Weighted clusters for the transverse-field Ising ferromagnet on a modulated dice lattice, J = (−0.5, −1), h = 2.5

Spins 1/2 with Pauli matrices X, Y, Z sit on an infinite dice lattice with a periodic pattern of couplings. Its 2D cell has nine sites (A, B1, B2, C1 to C6), and C1(0,−1) is C1 shifted by (0,−1) cells. Each cell's 18 bonds form two symmetry classes:
class 1, J₁ = −0.5: A–C1(0,−1), A–C2, A–C3, A–C4(0,−1), A–C5, A–C6 (making six-arm stars)
class 2, J₂ = −1: B1–C1, B1–C2, B1–C3, B1–C4, B1–C5(1,0), B1–C6(1,0), B2–C1(−1,0), B2–C2(−1,1), B2–C3, B2–C4, B2–C5, B2–C6(0,1) (making a connected net)
H = Σ J ZᵢZⱼ − h Σ Xᵢ counts each bond once, with h = 2.5. Bound the ground-state energy per site, e.

Bounds are rounded outwards (lower ones down, upper ones up). Unless stated otherwise, gaps and percentages come from the printed numbers.

Let z₁, z₂ be the means of ⟨ZZ⟩ over each class and x(A), x(B), x(C) those of ⟨X⟩ over each letter's sites. Then e = −(1/3)z₁ − (4/3)z₂ − (5/18)x(A) − (5/9)x(B) − (5/3)x(C). A site's X term anticommutes with its half of its bonds, of norm 1.5 at an A site, 3 at a B site and 1.25 at a C site. Their squares add, so e ≥ −(1/9)√(2.5² + 1.5²) − (2/9)√(2.5² + 3²) − (2/3)√(2.5² + 1.25²) ≥ −3.0552.

Any state bounds e from above. These repeat a unit along the given cell vectors, perhaps with commuting or disjoint gates on top, so that interval arithmetic can evaluate them on the infinite lattice.
optimized unit | repeated by | e ≤
nine unentangled spins | (1,0) (0,1) | −2.6499
nine spins with 18 commuting gates exp(−iθSᶻSᶻ), one a bond, in local axes | (1,0) (0,1) | −2.6811
one 15-site and one 12-site cluster | (1,0) (1,−3) | −2.6722
one 16-site and one 2-site cluster joined by three 4-site and two 3-site gates | (1,0) (1,−2) | −2.6843

For Anderson's cluster bound, spread one cell's total couplings, −3 for z₁, −12 for z₂, −2.5 for x(A), −5 for x(B) and −15 for x(C), over the matching terms in a cluster, to make an operator W. Averaged over its symmetry copies, ⟨W⟩ = 9e in the ground state, so e ≥ λ/9 for its lowest eigenvalue λ. The weights can be tuned, and other terms added with weights that cancel over equivalent places, since neither changes that average. These are six of 47 clusters tried with tuned weights, each the best trade-off of bound and simplicity in its size range, except V, picked as a weaker contrast:
I, C1 with its three neighbours and one further site: C1, A(0,1), B1, B2(1,0), C5(1,0)
II, C1 with its three neighbours and three further sites: C1, A(0,1), B1, B2(1,0), C5(1,0), C4, C2(0,1)
III, a class-2 bond with six of its seven neighbours and one further site: B1, C1, C5(1,0), B2(1,0), C4, A(0,1), C3, C6(1,0), B2
IV, a square with six of its ten neighbours and one further site: A, C2, B1, C3, C1, C5(1,0), B2(1,0), C4, C6(1,0), B2, B2(1,−1)
V, a class-1 bond with its seven neighbours and two further sites: A, C1(0,−1), C5, B1(0,−1), B2(1,−1), C5(1,−1), C2, C4(0,−1), C3, C6, A(1,−1)
VI, B1 with its six neighbours and six further sites: B1, C1, C2, C3, C4, C5(1,0), C6(1,0), A, A(1,0), A(0,1), B2, B2(1,0), B2(1,−1)

The table has certified lower bounds on e, with the number of free weights in brackets. The gap is from a row's best bound to the best trial state's energy, relative to that energy's magnitude, 2.6843.
cluster | sites | bonds by class | equal weights | tuned weights | added pair terms | added three-site terms | gap | seconds
I | 5 | 1+4 | −2.8004 | −2.7850 (2) | −2.7847 (4) | −2.7847 (11) | 3.7% | <0.1
II | 7 | 3+6 | −2.7853 | −2.7606 (5) | −2.7592 (11) | −2.7591 (29) | 2.8% | 0.4
III | 9 | 2+9 | −2.7872 | −2.7356 (15) | −2.7284 (75) | not run | 1.6% | 5
IV | 11 | 2+12 | −2.7768 | −2.7237 (9) | −2.7167 (55) | not run | 1.2% | 6
V | 11 | 7+6 | −2.8917 | −2.7470 (11) | −2.7364 (53) | not run | 1.9% | 7
VI | 13 | 6+12 | −2.7528 | −2.7146 (2) | −2.7136 (7) | not run | 1.1% | 17
On VI, tuned weights close 56% of the gap from −2.7528 and added pair terms 1.5%. The 9 sites of III beat the 11 of V by 0.008.

Number the sites of IV from 1 to 11. Each row's terms share its weight evenly.
for | terms | equal weight | mean in a ground state of that W | tuned weight
z₁ | 1–2, 1–4 | −3 | 0.417 | −3
z₂ | 2–3, 3–4 | −2 | 0.484 | −4.5
z₂ | 2–11, 4–10 | −2 | 0.406 | −2.4
z₂ | 3–5, 3–6 | −2 | 0.383 | −2.3
z₂ | 3–8, 3–9 | −2 | 0.398 | −2.1
z₂ | 5–7, 6–7 | −2 | 0.350 | −0.4
z₂ | 8–10, 9–11 | −2 | 0.369 | −0.3
x(A) | 1 | −2.5 | 0.842 | −2.5
x(B) | 3 | −1.25 | 0.620 | −4.3
x(B) | 7 | −1.25 | 0.870 | 0
x(B) | 10, 11 | −2.5 | 0.844 | −0.7
x(C) | 2, 4 | −5 | 0.801 | −10.3
x(C) | 5, 6 | −5 | 0.891 | −2.4
x(C) | 8, 9 | −5 | 0.884 | −2.3
Equal weights let z₂ be 0.350 on 5–7 but 0.484 on the equivalent 2–3. Tuning gives these two terms the weights −0.20 and −2.3, and both means become 0.387 in a mixture of the tuned W's lowest states. With these rounded weights, interval Cholesky factorization proves W ≥ −24.5151, so e ≥ −2.7239. The table's −2.7237 comes from a separate certificate, with the weights tuned to seven decimals.

That optimum still tells apart operators that the lattice makes equivalent. Added terms equalize the sets (a), (b) and (c) in turn, each the best of up to four tried, using five of the 46 further free weights.
set | added terms | mean just before its turn | weight
(a) | Z₂Z₇, Z₄Z₇ | 0.290 | −0.6
(a) | Z₆Z₁₀, Z₅Z₁₁ | 0.345 | 0.3
(a) | Z₉Z₁₀, Z₈Z₁₁ | 0.347 | 0.3
(b) | Z₂Z₄ | 0.244 | −0.3
(b) | Z₅Z₈, Z₆Z₉ | 0.288 | 0.3
(c) | Y₂Y₆, Y₄Y₅ | −0.018 | 0.1
(c) | Y₂Y₈, Y₄Y₉ | −0.018 | 0.1
(c) | Y₅Y₉, Y₆Y₈ | −0.071 | −0.2
The 14 earlier weights are now −3, −4.9, −2.7, −2.1, −2, −0.2, −0.1, −2.5, −4.3, −0.3, −0.4, −12.3, −1.4, −1.3. With this rounding, W ≥ −24.4905, so e ≥ −2.7212, a gain of 0.0027. With unrounded weights, the three steps bring 54%, 26% and 20% of the gain. The table's −2.7167 comes from a separate certificate, with all 55 free weights tuned to seven decimals.

The best lower bound is the table's entry for VI with added pair terms, whose certificate isn't printed. So −2.7136 ≤ e ≤ −2.6843, which is 0.0344 to 0.0637 below the unentangled state's −2.6499. Quantum Monte Carlo on 900 sites at temperature 1/10 gives an uncertified −2.6886 ± 0.0008, 85% of the way from the lower bound to the upper.
uncertified mean | optimum of cluster VI | best trial state | difference × coefficient in e
z₁ | 0.2883 | 0.2995 | −0.0037
z₂ | 0.3871 | 0.4336 | −0.0620
x(A) | 0.9051 | 0.8523 | 0.0147
x(B) | 0.7351 | 0.6701 | 0.0361
x(C) | 0.8649 | 0.8385 | 0.0440
The last column adds up to 0.0291, which differs from cluster VI's gap of 0.0293 owing to rounding.

Retuning cluster IV, without added terms, at other values of h gives these bounds, beside some of its uncertified means:
h | e ≥ | x(A) | x(B) | x(C)
1 | −1.8358 | 0.35 | 0.18 | 0.38
1.5 | −2.0448 | 0.55 | 0.31 | 0.56
2 | −2.3397 | 0.74 | 0.52 | 0.73
3 | −3.1658 | 0.95 | 0.86 | 0.93
3.5 | −3.6332 | 0.97 | 0.91 | 0.96
4.5 | −4.5972 | 0.99 | 0.96 | 0.98
Used as a trial state at another h, the original ground state has energy e + (−(1/9)x(A) − (2/9)x(B) − (2/3)x(C))(h − 2.5), which can't be below that row's bound. Since e ≤ −2.6843, h = 3.5 gives (1/9)x(A) + (2/9)x(B) + (2/3)x(C) ≤ (−3.6332 + 2.6843)/(−1) ≤ 0.949 and h = 2 gives (1/9)x(A) + (2/9)x(B) + (2/3)x(C) ≥ (−2.3397 + 2.6843)/0.5 ≥ 0.689.